A strict-correlation bound on the ground state of five electrons hopping on 8 sites of a face-centred cubic lattice

A finite lattice model has five spin-½ electrons, at most two per site. With coordinates in units of 1/√2, the sites are A (0,1,0), B (0,0,1), C (1,1,1), D (0,2,1), E (2,2,1), F (1,0,2), G (2,1,2), H (1,2,2). The softened Coulomb pair energy 120/√(r² + 1) is rounded to w = 85, 69, 60, 54 at squared distances r² = 1, 2, 3, 4. A pair on one site has w = 120. A trap 26r² around C gives the rounded site energies v = A 26, B 26, C 0, D 26, E 26, F 26, G 26, H 26. With n_i counting the particles on site i, the Hamiltonian is Ĥ = T + Σ v_i n_i + W, where W is the total repulsion and T hops with amplitude −t = −30 along the bonds AB, AC, AD, BC, BF, CD, CE, CF, CG, CH, DH, EG, EH, FG, GH. E₀ is its lowest eigenvalue.

Bounds are rounded outwards (lower ones down, upper ones up). Gaps come from the printed numbers.

The pair energies are
    A   B   C   D   E   F   G   H
A 120  85  85  85  60  60  54  60
B     120  85  69  54  85  60  60
C         120  85  85  85  85  85
D             120  69  60  60  85
E                 120  60  85  85
F                     120  85  69
G                         120  85
H                             120

Upper bounds. Without hopping, a best configuration (list of occupied sites) is ABEFH, with repulsion 85 + 60 + 60 + 60 + 54 + 85 + 60 + 60 + 85 + 69 = 678 and site energy 130, so E₀ ≤ 808. A trial vector from diagonalizing 1568 states of least |S_z| gives E₀ ≤ 501.71, with ⟨n⟩ = A 0.82, B 0.70, C 0.47, D 0.54, E 0.68, F 0.62, G 0.63, H 0.55 (rounding makes them total 5.01). Gaps are relative to the 306.29 that hopping gains.

Lower bounds. For any potential u, Ĥ = (T + Σ (v_i + u_i) n_i) + (W − Σ u_i n_i). The first part describes free fermions, and is at least the sum of its lowest filled levels, which are rounded down here. The second is classical, and is at least its minimum over the 504 configurations.
1. Take u = 0. The filled levels sum to −2·104.45 − 2·19.08 − 4.00 = −251.06. The classical minimum is 678, at ABEFH (tied with ADEFG). So E₀ ≥ 426.94 (gap 24%).
2. Take u = −v, which leaves bare hopping. The filled levels sum to −2·121.93 − 2·44.82 − 30.00 = −363.50. The classical minimum is 678 + 130 = 808, at ABEFH (tied with ADEFG). So E₀ ≥ 444.50 (gap 19%).
3. Take the mean field of the trial occupations, Σ_{j≠i} w_ij ⟨n_j⟩ + 60⟨n_i⟩, rounded and shifted: u = (0, 9, 74, 19, 3, 11, 14, 24). The filled levels sum to −2·74.59 − 2·10.71 + 9.44 = −161.16. The classical minimum is 737 − 119 = 618, at BCDEG. So E₀ ≥ 456.84 (gap 15%).
4. Maximize over u, which is Kohn–Sham theory with the strictly correlated functional, and round: u = (8, 11, 66, 22, 0, 10, 10, 21). The filled levels sum to −2·76.82 − 2·9.34 + 10.40 = −161.92. The classical minimum is 744 − 116 = 628, at ABCGH (tied with ABEFH, ACDEF, ACDFG, ADEFG, BCDEF and BCDEG). So E₀ ≥ 466.08 (gap 12%).

Before u is rounded, mixtures of the free ground states and of the classical minima share one density, A 0.81, B 0.73, C 0.48, D 0.47, E 0.72, F 0.63, G 0.64, H 0.53 (uncertified; rounding makes them total 5.01). The determinant of the filled levels is itself a trial state, with energy at most 507.0. The gap of 35.63 has two sources: the trial vector lies 4.42 above step 4's sum of levels and 31.21 above its classical minimum. Eight of the vector's likeliest configurations are
configuration | repulsion W | Σu | W − Σu above its minimum | probability
ABEFH | 678 | 50 | 0 | 0.025
ABDEG | 681 | 51 | 2 | 0.023
ADEFG | 678 | 50 | 0 | 0.022
ABEFG | 688 | 39 | 21 | 0.018
ADEFH | 693 | 61 | 4 | 0.017
BDEFG | 687 | 53 | 6 | 0.017
ABFGH | 703 | 60 | 15 | 0.017
AAEFH | 694 | 47 | 19 | 0.016

Changing the hopping, with u optimized anew and each gap relative to that hopping's gain:
t | E₀ ≥, with u = 0 | E₀ ≥, best u | E₀ ≤ | gap
2 | 743.2 | 790.20 | 803.41 | 288%
5 | 719.4 | 759.24 | 782.29 | 90%
15 | 606.7 | 644.81 | 677.09 | 25%
30 | 426.9 | 466.08 | 501.71 | 12%
50 | 185.3 | 225.36 | 262.43 | 6.8%
200 | −1631.3 | −1590.27 | −1551.06 | 1.7%